Free energy of a sixteen-vertex model on the square lattice

Each edge of the infinite square lattice is empty (0) or carries a bond (1). A vertex has Boltzmann weight 2 with no bond; 1 with one bond, two bonds at a right angle or four bonds; 3 with three bonds; and is otherwise forbidden. Bound κ = lim Z^(1/N), where Z sums these weights on a rectangle of N vertices, with the outgoing edges free. The free energy per vertex is −kT ln κ.

Bounds are rounded outwards (lower ones down, upper ones up), and the gaps between them come from the printed numbers.

Let λₙ and μₙ be the growth factors of Z per row on an open strip and on a cylinder, with rows of n vertices. Building Z column by column instead uses a matrix S that is symmetric, because the weights are mirror symmetric. Rayleigh's principle for S, with half of a strip as trial vector, gives κ^(n−m) ≥ λₙ/λₘ for even m < n, and tr Sⁿ gives κⁿ ≤ μₙ for even n (Calkin–Wilf).

Each growth factor is the top eigenvalue of a transfer matrix T, in which a row stands for the n edges that lead to the next. Rows equivalent under spatial symmetry form one class. Entry (i, j) sums the weights of all rows of class j that can follow one of class i. Rows that are forbidden, or that nothing can follow, are left out.

With no vertices a row is one free edge, so λ₀ = 2.
Strip of 1, on 0, 1: T = [4 6; 6 7], so λ₁ = (11 + 3√17)/2 ≈ 11.685.
Strip of 2, on 00, 01, 11: T = [10 20 20; 10 33 22; 20 44 25] has the characteristic factor x³ − 68x² − 163x + 2030, so λ₂ ≈ 69.916.
Cylinder of 2, joined both ways round, on 00, 01, 11: T = [6 8 12; 4 18 9; 12 18 19] has the characteristic factor x³ − 43x² + 226x + 392, so μ₂ ≈ 36.517.
Strip of 3, on 000, 001, 010, 011, 101, 111: T = [24 52 18 64 24 68; 26 57 32 104 32 74; 18 64 19 92 68 64; 32 104 46 113 74 76; 24 64 68 148 42 81; 68 148 64 152 81 88] maps (21, 27, 27, 36, 35, 47) to (8734, 11291, 11319, 14952, 14673, 19595), so 14952/36 ≤ λ₃ ≤ 14673/35. Numerically, λ₃ ≈ 417.13.
Cylinder of 3, on 000, 001, 011, 111: T = [14 36 36 40; 12 37 78 34; 12 78 92 45; 40 102 135 28] maps (17, 22, 30, 38) to (3630, 4650, 6390, 8038), so 4650/22 ≤ μ₃ ≤ 3630/17. Numerically, μ₃ ≈ 212.26.
Strip of 4, on 0000, 0001, 0010, 0011, 0101, 0110, 0111, 1001, 1011, 1111: T = [58 124 92 168 88 52 216 68 152 232; 62 147 128 170 134 108 350 86 188 252; 46 128 103 222 152 72 266 76 348 212; 84 170 222 355 234 108 338 86 374 254; 44 134 152 234 292 158 383 102 402 234; 52 216 144 216 316 109 272 232 424 244; 108 350 266 338 383 136 410 252 488 274; 68 172 152 172 204 232 504 109 230 274; 76 188 348 374 402 212 488 115 433 279; 232 504 424 508 468 244 548 274 558 313] maps (16, 21, 21, 28, 27, 28, 36, 27, 36, 48) to (40220, 51955, 52255, 69004, 67816, 69056, 90561, 67231, 89387, 119130), so 69004/28 ≤ λ₄ ≤ 90561/36. Numerically, λ₄ ≈ 2489.6.
Cylinder of 4, on 0000, 0001, 0011, 0101, 0111, 1111: T = [34 112 144 40 160 136; 28 124 174 59 308 118; 36 174 291 128 346 142; 20 118 256 154 416 117; 40 308 346 208 479 126; 136 472 568 234 504 199] maps (14, 18, 24, 24, 31, 42) to (17580, 22720, 30382, 30054, 39541, 53630), so 30054/24 ≤ μ₄ ≤ 53630/42. Numerically, μ₄ ≈ 1269.2.

Each eigenvalue lies between a Rayleigh quotient and the largest ratio (Tv)ᵢ/vᵢ of a positive vector (Collatz–Wielandt), and what follows uses those enclosures unrounded, or the exact values. The table takes the best m, and gives the least gap so far in ln κ over the estimated entropy, Δ ≈ 1.08 per vertex.
n | m | κ ≥ | κ ≤ | gap/Δ | time
1 | 0 | 5.8423 | – | – | <0.01 s
2 | 0 | 5.9125 | 6.0430 | 2.0% | <0.01 s
3 | 2 | 5.9661 | – | 1.2% | <0.01 s
4 | 2 | 5.9673 | 5.9687 | 0.022% | <0.01 s
5 | 4 | 5.96817 | – | 0.0082% | <0.01 s
6 | 4 | 5.968189 | 5.968209 | 0.00031% | <0.01 s
7 | 6 | 5.9682031 | – | 9.2×10⁻⁵% | <0.01 s
8 | 6 | 5.96820342 | 5.96820371 | 4.5×10⁻⁶% | <0.01 s
9 | 8 | 5.968203644 | – | 1.0×10⁻⁶% | <0.01 s
10 | 8 | 5.9682036487 | 5.9682036531 | 6.8×10⁻⁸% | 0.02 s

Parity matters here: λ₂/λ₁ = 5.984 exceeds κ and μ₃^(1/3) = 5.9652 is below κ.

Altogether 1.78644598576 ≤ ln κ ≤ 1.78644598650. With all weights raised to the powers 1 ∓ 0.0001, μ₁₀ gives κ ≤ 5.9677818257 and κ ≤ 5.9686255294. As ln κ is convex in that power, chords to κ ≥ 5.9682036487 bound its slope, the mean log weight per vertex: 0.706808 ≤ ⟨ln w⟩ ≤ 0.706856. So the entropy has 1.079589 ≤ ln κ − ⟨ln w⟩ ≤ 1.079638.